Free energy of the spin-½ Ising ferromagnet in a tilted field on the medial trellis lattice with two types of bond at T = 5

The infinite medial trellis lattice has sites A to E in each cell (x,y). With a bare letter meaning cell 0, the bonds of type 1 are the translates of A–B, A–B(1,0), B–C, B–C(−1,0), D–E and D–E(−1,0); those of type 2 are the translates of A–D(1,−1), A–E(0,−1), C–D and C–E. Each site has Pauli matrices X, Y, Z, and H is the sum of −ZᵢZⱼ over bonds of type 1, −2 ZᵢZⱼ over bonds of type 2 and −2 Xᵢ − Zᵢ over sites. Bound f = −T ln tr e^(−H/T) per site.

Bounds are rounded outwards (lower ones down, upper ones up). Gaps and their scale Δ come from the printed numbers, and Δ is rounded up.

Cover the lattice with copies of a tile of N sites. The product of their Gibbs states gives Nf ≤ −T ln tr e^(−H_tile/T) + ⟨cut bonds⟩ (Gibbs–Bogoliubov). For a lower bound, put bonds related by H's symmetries in one class, and divide each coupling in the tile by the share of its class that the tiles keep. H is then the mean of that tiling's symmetric images, and as f is concave in H, Nf is at least the scaled tile's free energy.

The tile 1 = B, 2 = C, 3 = D, 4 = E, 5 = A(0,1) has the trace e^(3.13) + e^(2.03) + e^(1.87) + e^(1.70) + e^(1.39) + … ≈ 73.78, and the cut bonds add −0.592, so f ≤ −4.4194. Scaling 1–2 by 4, 2–3, 2–4, 4–5 by 4/3 and 3–4 by 2 makes the trace e^(4.14) + e^(2.56) + e^(2.38) + e^(2.11) + e^(1.85) + … ≈ 133.07, so f ≥ −4.8909.

These are the bounds from the tiles found to keep the most squared coupling, with times that leave out that search.
N | bonds kept | f ≥ | f ≤ | time
5 | 5 of 10 | −4.8909 | −4.4194 | 0.02 s
10 | 14 of 20 | −4.7408 | −4.5316 | 2 s

Now order the sites by y, then x, then letter. Give each a shield, a few earlier sites, and let h be its bonds to earlier sites plus its field. By strong subadditivity, f is at least the mean over sites of ⟨h⟩ − T[S(site and shield) − S(shield)]. Each term alone is at least −T ln λmax(R), where R is e^(−h/T) traced over the site.
A has the earlier neighbours D(1,−1), E(0,−1), and R has eigenvalues 2.203 (×2), 2.543, 3.277. Its shield then grows by A(−1,0).
B has the earlier neighbours A, C(−1,0), A(−1,0), and R has eigenvalues 2.162 (×3), 2.329 (×4), 2.855.
C has the earlier neighbour B, and R has eigenvalues 2.162, 2.329. Its shield then grows by E(−1,0), A.
D has the earlier neighbours C, E(−1,0), and R has eigenvalues 2.162, 2.329 (×2), 2.855. Its shield then grows by D(−1,0).
E has the earlier neighbours D, C, and R has eigenvalues 2.162, 2.329 (×2), 2.855. Its shield then grows by E(−1,0).
So −ln(3.277 × 2.855 × 2.329 × 2.855 × 2.855) gives f ≥ −5.18. The Markov entropy decomposition instead minimizes that mean over density matrices that agree wherever their images under H's symmetries overlap, with shields grown to k sites. Its gap to the best tiling's f ≤ −4.5316 is given relative to Δ = 1.21, the most that the best lower bound lets f lie below −T ln 2.
k | unknown averages | f ≥ | gap/Δ | time
1 | 146 | −4.7331 | 17% | 0.3 s
2 | 165 | −4.7025 | 14% | 0.2 s
3 | 451 | −4.6745 | 12% | 0.7 s

These are some uncertified averages in the density matrices that attain those bounds.
average | k = 1 | k = 2 | k = 3
⟨ZZ⟩ on A, B | 0.469 | 0.499 | 0.455
⟨ZZ⟩ on D, E | 0.581 | 0.515 | 0.518
⟨ZZ⟩ on A, D(1,−1) | 0.585 | 0.564 | 0.570
⟨X⟩ on A | 0.282 | 0.287 | 0.293
⟨Z⟩ on A | 0.537 | 0.562 | 0.588
⟨X⟩ on B | 0.325 | 0.317 | 0.323
⟨Z⟩ on B | 0.475 | 0.494 | 0.519
⟨X⟩ on D | 0.288 | 0.293 | 0.292
⟨Z⟩ on D | 0.544 | 0.574 | 0.597

With translations as the only lattice symmetry, k = 2 gives −4.7149. For comparison, the high-temperature series −T ln 2 − (47/10)T⁻¹ − (22/5)T⁻² − (161/60)T⁻³ is no bound. It is set beside the bounds on f here.
T | k = 2 ≥ | tiles ≤ | series
20 | −14.132 | −14.085 | −14.109
10 | −7.496 | −7.402 | −7.448
5 | −4.703 | −4.531 | −4.603
5/2 | −4.130 | −4.007 | −4.489
5/4 | −4.109 | −4.047 | −8.816